Sturmian bounds for H₈⁷⁺ as an uneven chain

Nuclei 1–8, each of charge 1, are fixed on the z axis at 0, 0.75, 1.25, 2, 2.75, 3.5, 4 and 4.75. An electron in ℝ³, at distances r₁, …, r₈ from them, has H = −½Δ − 1/r₁ − … − 1/r₈ in atomic units. We enclose its ground energy E.

Bounds are rounded outwards (lower ones down, upper ones up), and the ratios Mv/v up for E's lower bound and down for its upper one. Gaps and percentages of −E come from the printed bounds.

The point group D∞h makes the sites within {1,8}, {2,7}, {3,6} and {4,5} equivalent. The table gives the distances Rᵢⱼ, the potential of the other charges Zⱼ, and ⟨H⟩ (rounded up) in each nucleus's own 1s orbital. Distances, overlaps and matrices are shown rounded, but used unrounded.
site | to 1 | to 2 | to 3 | to 4 | to 5 | to 6 | to 7 | to 8 | Σ Zⱼ/Rᵢⱼ | 1s energy
1 | 0 | 0.75 | 1.25 | 2 | 2.75 | 3.5 | 4 | 4.75 | 3.74 | −3.54
2 | 0.75 | 0 | 0.5 | 1.25 | 2 | 2.75 | 3.25 | 4 | 5.55 | −4.24
3 | 1.25 | 0.5 | 0 | 0.75 | 1.5 | 2.25 | 2.75 | 3.5 | 5.89 | −4.51
4 | 2 | 1.25 | 0.75 | 0 | 0.75 | 1.5 | 2 | 2.75 | 5.50 | −4.66
Site 4 gives E ≤ −4.66, and merging all 8 units of charge gives E ≥ −32.

In the inner product of −½Δ + k²/2, k/rᵢ = Σₙ Pᵢₙ/n, where Pᵢₙ projects on the n² Sturmians of shell n about site i (hydrogen orbitals, all with exponent k). So H ≥ −k²/2 exactly when K = Σ ZᵢPᵢₙ/n is at most k (Birman–Schwinger). Past shell N, replacing 1/n by 1/(N+1) raises K and gives a lower bound on E, while replacing it by 0 gives an upper bound. As Σₙ Pᵢₙ = 1, either leaves a finite matrix.

For N = 1, K ≤ 4 + ½Σ ZᵢPᵢ₁, and that sum's nonzero eigenvalues are those of Mᵢⱼ = S(Rᵢⱼ)Zⱼ, with the overlap S(R) = (1+kR)e^(−kR). For a positive v, the top one lies between the least and greatest (Mv)ᵢ/vᵢ (Collatz–Wielandt). At k = 4.8, S(0.5) = 0.308, S(0.75) = 0.126, S(1.25) = 0.017, S(1.5) = 0.0061, S(2) = 0.00072 and the rest are under 0.0005. Here are M, with its columns summed over equivalent sites, and a v:
M | 1,8 | 2,7 | 3,6 | 4,5 | v | Mv/v
1 | 1.000 | 0.126 | 0.017 | 0.001 | 1 | 1.144
2 | 0.126 | 1.000 | 0.308 | 0.018 | 1 | 1.453
3 | 0.017 | 0.308 | 1.000 | 0.132 | 1 | 1.458
4 | 0.001 | 0.018 | 0.132 | 1.126 | 1 | 1.277
So K ≤ 4 + 1.458/2 ≤ 4.8, and E ≥ −11.52.
For the upper bound, K ≥ Σ ZᵢPᵢ₁. At k = 2.3, S(0.5) = 0.681, S(0.75) = 0.486, S(1.25) = 0.219, S(1.5) = 0.141, S(2) = 0.056, S(2.25) = 0.035, S(2.75) = 0.013, S(3.25) = 0.0048, S(3.5) = 0.0029, S(4) = 0.0010 and the rest are under 0.0005. Here are M, with its columns summed over equivalent sites, and a v:
M | 1,8 | 2,7 | 3,6 | 4,5 | v | Mv/v
1 | 1.000 | 0.487 | 0.222 | 0.069 | 3 | 2.392
2 | 0.487 | 1.005 | 0.694 | 0.275 | 5 | 2.459
3 | 0.222 | 0.694 | 1.035 | 0.627 | 6 | 2.350
4 | 0.069 | 0.275 | 0.627 | 1.486 | 6 | 2.376
So K reaches 2.350 ≥ 2.3, and E ≤ −2.645.

More shells, with k tuned, give these bounds in interval arithmetic. Only functions invariant under D∞h are needed, as the ground state is positive.
N | functions | tail 8/(N+1) | lower | upper | gap/(−E) | time
1 | 4 | 4 | −11.1 | −2.7 | 147% | 30 ms
2 | 12 | 8/3 | −7.40 | −3.71 | 65% | 10 ms
3 | 24 | 2 | −6.39 | −4.53 | 33% | 10 ms
4 | 40 | 8/5 | −6.00 | −5.00 | 17% | 10 ms
6 | 84 | 8/7 | −5.78 | −5.51 | 4.7% | 20 ms
8 | 144 | 8/9 | −5.739 | −5.655 | 1.5% | 30 ms
12 | 312 | 8/13 | −5.724 | −5.705 | 0.33% | 90 ms
16 | 544 | 8/17 | −5.7202 | −5.7138 | 0.11% | 0.3 s
20 | 840 | 8/21 | −5.7192 | −5.7160 | 0.056% | 0.9 s
From N = 12 to 20 the gap falls like N^−3.5. The upper bound passes site 4's −4.66 by N = 4. An uncertified Ritz calculation in 380 Gaussians gives −5.7181.

A cut only misprices the weight beyond it. Here, uncertified, are the N = 20 trial state's weights ⟨Pᵢₙ⟩ in percent, the Gaussians' ⟨1/rᵢ⟩ = −∂E/∂Zᵢ, and the same derivative of the N = 2 lower bound.
site | n=1 | 2 | 3 | 4 | 5 | 6 | n>6 | ⟨1/rᵢ⟩ | at N=2
1 | 1.5 | 6.3 | 13.8 | 17.5 | 17.0 | 14.9 | 29.0 | 0.496 | 1.16
2 | 12.5 | 17.4 | 18.5 | 16.6 | 14.1 | 9.0 | 11.9 | 0.804 | 1.63
3 | 24.7 | 21.6 | 20.2 | 13.3 | 9.9 | 4.6 | 5.7 | 1.06 | 1.73
4 | 35.1 | 29.5 | 21.5 | 6.4 | 4.9 | 0.5 | 2.1 | 1.29 | 1.43
So ⟨−½Δ⟩ ≈ −5.718 + 2×0.496 + 2×0.804 + 2×1.06 + 2×1.29 ≈ 1.6. Cutting only some sites from 20 shells to 2 drops the lower bound from −5.720 to −6.320 for {1,8} (10% of −E), −6.066 for {2,7} (6.1%), −5.939 for {3,6} (3.8%) and −5.818 for {4,5} (1.7%).

Changing the charge of {3,6}, at N = 20:
charge | E
0.25 | [−4.2300, −4.2279]
0.5 | [−4.7069, −4.7046]
0.75 | [−5.2023, −5.1997]
1 | [−5.7192, −5.7160]
1.25 | [−6.2616, −6.2572]
1.5 | [−6.8340, −6.8276]
E is concave in it, with slope −2⟨1/r₃⟩. So the chords from 1 to 0.75 and 1.25 prove 1.0 ≤ ⟨1/r₃⟩ ≤ 1.10.